Two-electron density-matrix bounds for ClSC with C–S at 2.3 Å, (7e, 6o)

The model geometry is Cs, with these bond lengths in Å: C–S 1.56; S–Cl 2.35. Angle: Cl–S–C 114°. From there C–S is set to 2.3 Å, the pieces moving rigidly. H is the Coulomb Hamiltonian of 7 electrons in the 6 natural orbitals of a ²A′ CASSCF/cc-pVDZ solution, with 16 inner orbitals (13 a′, 3 a″) kept full. This finite model is defined by its integrals in double precision, and its lower bounds say nothing about the continuum.

Orbitals (Cs labels; main atomic weights):
1 (a″): S 3pπ
2 (a′): C 2s
3 (a′): σ(S–Cl); Cl 3p 56%, S 3p 42%
4 (a′): C 2p
5 (a′): σ*(S–Cl); S 3p 54%, Cl 3p 38%
6 (a″): C 2pπ

The determinant Φ with occupations |222100⟩ and unpaired spins up lies at −894.6555 hartree. E is H's lowest doublet eigenvalue, in millihartree (mEh) from there, and −E will be called the correlation energy. How closely does each positivity condition bound E, and what does it forbid?

Energy bounds are rounded outwards (lower ones down, upper ones up). The gaps and percentages that follow come from the printed numbers, and are rounded down where marked ≥.

⟨H⟩ is linear in the one- and two-electron density matrices (the moments), so its minimum under conditions that every state obeys is a lower bound, here certified in interval arithmetic. The minimizing moments are called the optimum. With annihilators a, occupations n = a†a and their total N, ⟨B†B⟩ ≥ 0 for any linear combination B of monomials aa (D), a†a† (Q) or a†a (G). For aaa (T1) or a†aa (T2), the three-electron terms cancel in ⟨B†B + BB†⟩ ≥ 0. With S_z = S = 1/2, the sum rules are ⟨X(N↑ − 4)⟩ = ⟨X(N↓ − 3)⟩ = ⟨XS₊⟩ = 0 for X = 1 or a†a. They fix 6 ↑↑, 12 ↑↓ and 3 ↓↓ electron pairs, and 1, 6 and 3 hole pairs. The 500 distinct moments fill blocks of these sizes.
operators | A′ | A″
D, Q, ΔS_z = 0 | 20 | 16
D, Q, ΔS_z = ±1 | 7 | 8
G, ΔS_z = 0 | 40 | 32
G, ΔS_z = ±1 | 20 | 16
T1, ΔS_z = ±1/2 | 44 | 46
T1, ΔS_z = ±3/2 | 8 | 12
T2, ΔS_z = ±1/2 | 156 | 150
T2, ΔS_z = ±3/2 | 44 | 46

H couples Φ by V = 128 mEh to a function with occupations |220120⟩ that lies Δ = 539 above it, so those two alone reach about Δ/2 − √(V² + Δ²/4) = −29. Full CI (108 ²A′ functions) gives a state Ψ with the leading weights |222100⟩ 0.913, |220120⟩ 0.047, |202102⟩ 0.025, |122011⟩ 0.0046, |220210⟩ 0.0017, |200122⟩ 0.0013 and occupations 1.990, 1.945, 1.895, 0.996, 0.112, 0.062. Ψ proves E ≤ −54.5033 and is numerically exact, so a lower bound's gap to that is its own slack. Among cheaper upper bounds, CISD (45 functions) gives −52.3, CISDT (88 functions) gives −52.69 and CISDTQ (106 functions) gives −54.5032, with excitations counted by orbital occupations.

In the ladder, Pauli caps each spin orbital at one electron. An eigenvalue is the least value of a condition's mean square over B with coefficients of norm 1, and the last column has those below −10⁻⁵ of the next two conditions, at each optimum.
conditions | E ≥ | gap | gap over −E | seconds | eigenvalues
D | −2878 | 2823.4967 | 5180% | 0.06 | Q −2.5, G −8.9
D+Pauli | −2258 | 2203.4967 | 4043% | 0.07 | Q −1.0, G −4.5
DQ | −606 | 551.4967 | 1012% | 0.08 | G −1.5, T1 −0.49
DG | −77.3 | 22.7967 | 42% | 0.1 | Q −0.099, T1 −0.092
DQG | −57.82 | 3.3167 | 6.1% | 0.2 | T1 −0.016, T2 −0.026
DQG+T1 | −55.696 | 1.1927 | 2.2% | 0.3 | T2 −0.0035
DQG+T2 | −54.5792 | 0.0759 | 0.14% | 2.0 | T1 −0.00020
DQG+T1+T2 | −54.5630 | 0.0597 | 0.11% | 2.4 | –

D alone lets orbital 2 [C 2s] hold 3.49 electrons, and Pauli closes 22% of the D gap.

The D+Pauli optimum violates Q, for example on orbital 2 [C 2s]. For B = a†₂↑a†₂↓, B†B = (1−n₂↑)(1−n₂↓) = 1 − n₂↑ − n₂↓ + n₂↑n₂↓ has the mean 0.027 in Ψ, but −0.994 in that optimum. In all, Q closes 75% of the D+Pauli gap. Imposing this inequality alone gives E ≥ −1972, or 17% of the gain from Q.

The DQ optimum violates G, for example on orbitals 1 [S 3pπ], 2 [C 2s] and 4 [C 2p]. Take B₁ = a†₁↑a₂↓ and B₂ = a†₁↑a₄↓.
rounded mean of | Ψ | DQ
B₁†B₁ = (1−n₁↑)n₂↓ = n₂↓ − n₁↑n₂↓ | 0.005 | −0.052
B₂†B₂ = (1−n₁↑)n₄↓ = n₄↓ − n₁↑n₄↓ | 0.000 | −0.079
B₁†B₂ = (1 − n₁↑)a†₂↓a₄↓ | 0.000 | −0.327
The last column's −0.079 for B₂ is already impossible, and the cross term makes it worse. For B = B₁ + B₂, ⟨B†B⟩ = −0.052 − 0.079 − 2×0.327 = −0.785, against 0.005 in Ψ. In all, G closes 99.4% of the DQ gap. Imposing this 2×2 block alone gives E ≥ −604, or 0.4% of the gain from G. All of G on these 3 orbitals gives E ≥ −587, or 3.5% of that gain.

The DG optimum violates Q, for example on orbital 1 [S 3pπ]. For B = a†₁↑a†₁↓, B†B = (1−n₁↑)(1−n₁↓) = 1 − n₁↑ − n₁↓ + n₁↑n₁↓ has the mean 0.001 in Ψ, but −0.030 in that optimum. In all, Q closes 85% of the DG gap. Imposing this inequality alone gives E ≥ −75.8, or 7.7% of the gain from Q.

The DQG optimum violates T1, for example on orbitals 1 [S 3pπ], 2 [C 2s] and 6 [C 2pπ]. Take B₁ = a₂↓a₂↑a₁↓ and B₂ = a₆↓a₆↑a₁↓ (braces are anticommutators).
rounded mean of | Ψ | DQG
{B₁†, B₁} = n₁↓n₂↑n₂↓ + (1−n₁↓)(1−n₂↑)(1−n₂↓) = 1 − n₁↓ − n₂↑ − n₂↓ + n₁↓n₂↑ + n₁↓n₂↓ + n₂↑n₂↓ | 0.968 | 0.973
{B₂†, B₂} = n₁↓n₆↑n₆↓ + (1−n₁↓)(1−n₆↑)(1−n₆↓) | 0.028 | 0.011
{B₁†, B₂} = [n₁↓ + (1−n₁↓)]a†₂↑a†₂↓a₆↓a₆↑ = a†₂↑a†₂↓a₆↓a₆↑ | −0.161 | −0.159
In the last column the cross term's size exceeds the Cauchy–Schwarz limit √(0.973×0.011) = 0.103. For B = B₁ + 5B₂, ⟨B†B + BB†⟩ = 0.973 + 25×0.011 − 10×0.159 = −0.342, against 0.058 in Ψ. In all, T1 closes 64% of the DQG gap. Imposing this 2×2 block alone gives E ≥ −57.71, or 5.2% of the gain from T1. All of T1 on these 3 orbitals gives E ≥ −57.55, or 13% of that gain.

The DQG optimum violates T2, for example on orbitals 1 [S 3pπ], 2 [C 2s] and 6 [C 2pπ]. Take B₁ = a†₆↓a₂↓a₁↓ and B₂ = a†₂↑a₆↑a₁↓.
rounded mean of | Ψ | DQG
{B₁†, B₁} = n₁↓n₂↓(1−n₆↓) + (1−n₁↓)(1−n₂↓)n₆↓ = n₆↓ + n₁↓n₂↓ − n₁↓n₆↓ − n₂↓n₆↓ | 0.968 | 0.973
{B₂†, B₂} = n₁↓(1−n₂↑)n₆↑ + (1−n₁↓)n₂↑(1−n₆↑) | 0.031 | 0.016
{B₁†, B₂} = [n₁↓ + (1−n₁↓)]a†₂↑a†₂↓a₆↓a₆↑ = a†₂↑a†₂↓a₆↓a₆↑ | −0.161 | −0.159
In the last column the cross term's size exceeds the Cauchy–Schwarz limit √(0.973×0.016) = 0.125. For B = B₁ + 5B₂, ⟨B†B + BB†⟩ = 0.973 + 25×0.016 − 10×0.159 = −0.217, against 0.133 in Ψ. In all, T2 closes 98% of the DQG gap. Imposing this 2×2 block alone gives E ≥ −57.77, or 1.5% of the gain from T2. All of T2 on these 3 orbitals gives E ≥ −57.28, or 17% of that gain.

The DQG+T1 optimum violates T2, for example on orbitals 1 [S 3pπ], 3 [σ(S–Cl)], 4 [C 2p], 5 [σ*(S–Cl)] and 6 [C 2pπ]. Take B₁ = a†₄↑a₃↓a₁↓ and B₂ = a†₆↑a₅↓a₃↓.
rounded mean of | Ψ | DQG+T1
{B₁†, B₁} = n₁↓n₃↓(1−n₄↑) + (1−n₁↓)(1−n₃↓)n₄↑ = n₄↑ + n₁↓n₃↓ − n₁↓n₄↑ − n₃↓n₄↑ | 0.0027 | 0.0031
{B₂†, B₂} = n₃↓n₅↓(1−n₆↑) + (1−n₃↓)(1−n₅↓)n₆↑ | 0.0012 | 0.0004
{B₁†, B₂} = −[n₃↓ + (1−n₃↓)]a†₁↓a†₆↑a₅↓a₄↑ = −a†₁↓a†₆↑a₅↓a₄↑ | −0.0015 | −0.0024
In the last column the cross term's size exceeds the Cauchy–Schwarz limit √(0.0031×0.0004) = 0.0011. For B = B₁ + B₂, ⟨B†B + BB†⟩ = 0.0031 + 0.0004 − 2×0.0024 = −0.0013, against 0.0009 in Ψ. In all, T2 closes 95% of the DQG+T1 gap. Imposing this 2×2 block alone gives E ≥ −55.692, or 0.4% of the gain from T2. All of T2 on these 5 orbitals gives E ≥ −55.401, or 26% of that gain.

The optima's moments, here and above, are uncertified. In this selection, n with no arrow counts both spins, and S is an orbital's spin.
rounded mean of | Ψ | DQG+T1+T2 | DQG+T1 | DQG | DQ
n₁ | 1.990 | 1.990 | 1.977 | 1.950 | 1.040
n₂ | 1.945 | 1.945 | 1.945 | 1.940 | 1.501
n₃ | 1.895 | 1.895 | 1.893 | 1.893 | 1.484
n₄ | 0.996 | 0.996 | 0.993 | 0.994 | 1.013
n₅ | 0.112 | 0.112 | 0.120 | 0.138 | 0.990
n₆ | 0.062 | 0.062 | 0.072 | 0.085 | 0.971
a†₅↑a†₅↓a₃↓a₃↑ | −0.214 | −0.214 | −0.213 | −0.209 | −0.001
a†₆↑a†₆↓a₂↓a₂↑ | −0.161 | −0.161 | −0.160 | −0.159 | −0.006
a†₅↑a†₅↓a₁↓a₁↑ | −0.031 | −0.031 | −0.035 | −0.047 | 0.004
S₁·S₆ | −0.004 | −0.005 | −0.008 | −0.011 | −0.201

So −54.5630 ≤ E ≤ −54.5033. CISD provably holds at least 52.3/57.82 ≥ 90.4% of the correlation energy by DQG, and 52.3/54.5630 ≥ 95.8% by DQG+T1+T2.